A random-field ferromagnet on the honeycomb lattice, repeating every 32 sites

The infinite honeycomb lattice consists of the integer points (x, y) with x − y not divisible by 3, with metric R² = x² + xy + y². Spins σ = ±1 have H = −Σ J σσ′ − Σ η σ, with bonds on the pairs at R² = 1. The couplings have periods (4,4) and (−4,8). A cell's sites are a (1,0), b (0,1), c (2,1), d (0,2), e (1,2), f (3,2), g (−1,3), h (1,3), i (2,3), j (4,3), k (−1,4), l (0,4), m (2,4), n (3,4), o (−2,5), p (0,5), q (1,5), r (3,5), s (−2,6), t (−1,6), u (1,6), v (2,6), w (−3,7), x (−1,7), y (0,7), z (2,7), A (−2,8), B (0,8), C (1,8), D (−1,9), F (1,9), G (0,10). Two letters name a bond, which may cross into the next cell. Unless listed, J = 1 and η = 0.

Sample 1: η = −1 on j, k, r, x, A; η = 1 on d, e, m, s, B; η = −2 on u, v, z; η = 2 on p, D; η = −3 on h, y, C, F; η = 3 on i, w.
Sample 2: η = −1 on g; η = 1 on a, z; η = −2 on c, k; η = 2 on j; η = 3 on b, v, x.
Sample 3: η = −1 on d, m, p, w; η = 1 on c, f, k, l, x, y, C, G; η = −2 on e, g, r; η = 2 on b, j, n, B, D; η = −3 on t, F; η = 3 on q, s, u.
Sample 4: η = −1 on i, t; η = 1 on a, p, v; η = −2 on f, o, z, A; η = 2 on k; η = −3 on l, r, x, G; η = 3 on c, e, h, j, n, s, y, F.

Bound each sample's ground-state energy per cell, E₀, over all configurations of the infinite lattice.

Per cell, E = −S + 2W, where S is the sum of the strengths |J| and |η|, and W is that sum over the broken (positive) terms. A path of bonds between opposite fields, written [a…b], must break a bond or an end's field. If such paths are weighted so that those through each term add to at most its strength, their total weight is at most W. Those tried here repeat no letter and have at most 6 terms.

Sample 1 has S = 86. Its shortest candidates have 3 terms ([BC], [eh], [hi], [jw], [yB]), and the best weights give W ≥ 4. Breaking eh, hi, jw, B in every cell (a single letter is a field) would pay for these, but gives [dbr] no break. Allowing up to 4, 5 terms (30, 77 candidates) gives 11, 14.
The certificate puts weight 1 on [eh], [hi], [jw], [BC], [dgz], [klp], [mnr], [soF], [waA], [yBD], [imqu], [ifGF], [ptxy], [xAcD]. So E₀ ≥ −86 + 2·14 = −58.
Setting σ = +1 only on i, m, p, q, s, t, w breaks aw, fi, hi, jw, lp, mn, os, qu, tx, d, e, B, D, so W = 14 and E₀ = −58. The shortest paths proved 29% of W.

Sample 2 has S = 66. Its shortest candidate has 3 terms ([gz]), and the best weights give W ≥ 1. Breaking gz in every cell would pay for it, but gives [aAc] no break. Allowing up to 4, 5, 6 terms (6, 11, 26 candidates) gives 3, 3, 5.
The certificate puts weight 1 on [gz], [cAx], [bdgk], [cDByx], [kostx]. So E₀ ≥ −66 + 2·5 = −56.
Setting σ = +1 on the whole cell breaks c, g, k, so W = 5 and E₀ = −56. The shortest paths proved 20% of W.

Sample 3 has S = 91. Its shortest candidates have 3 terms ([CF], [FG], [bd], [br], [ce], [gk], [jw], [lp], [mn], [mq], [nr], [pq], [st], [sw], [tx]), and the best weights give W ≥ 12. Breaking bd, br, ce, gk, nr, st, tx, CF, FG, m, p, w in every cell would pay for these, but gives [ehl] no break. Allowing up to 4, 5 terms (43, 90 candidates) gives 15, 16.
The certificate puts weight 1 on [bd], [br], [ce], [gk], [mn], [nr], [pq], [sw], [st], [tx], [FG], [gzC], [lpt], [soF], [BCF], [ehif]. So E₀ ≥ −91 + 2·16 = −59.
Setting σ = +1 on the whole cell breaks d, e, g, m, p, r, t, w, F, so W = 16 and E₀ = −59. The shortest paths proved 75% of W.

Sample 4 has S = 99. Its shortest candidates have 3 terms ([FG], [aA], [cA], [hi], [hl], [jG], [kl], [ko], [lp], [nr], [oF], [os], [pt], [rv], [st], [vz], [xy]), and the best weights give W ≥ 14. Breaking aA, cA, hi, hl, jG, kl, nr, st, xy, FG, o, p, v in every cell would pay for these, but gives [abr] no break. Allowing up to 4, 5, 6 terms (36, 86, 179 candidates) gives 18, 19, 20.
The certificate puts weight 1 on [aA], [cA], [hl], [jG], [kl], [nr], [os], [oF], [rv], [st], [xy], [FG], [cDf], [fih], [imn], [kgz], [ptx], [zCF], [edbr], [lpquy]. So E₀ ≥ −99 + 2·20 = −59.
Setting σ = −1 only on f, l, r, x, A, G breaks aA, br, cA, fi, fD, hl, jG, kl, lp, nr, rv, tx, xy, FG, i, o, t, z, so W = 20 and E₀ = −59. The shortest paths proved 70% of W.

All this took 2 s.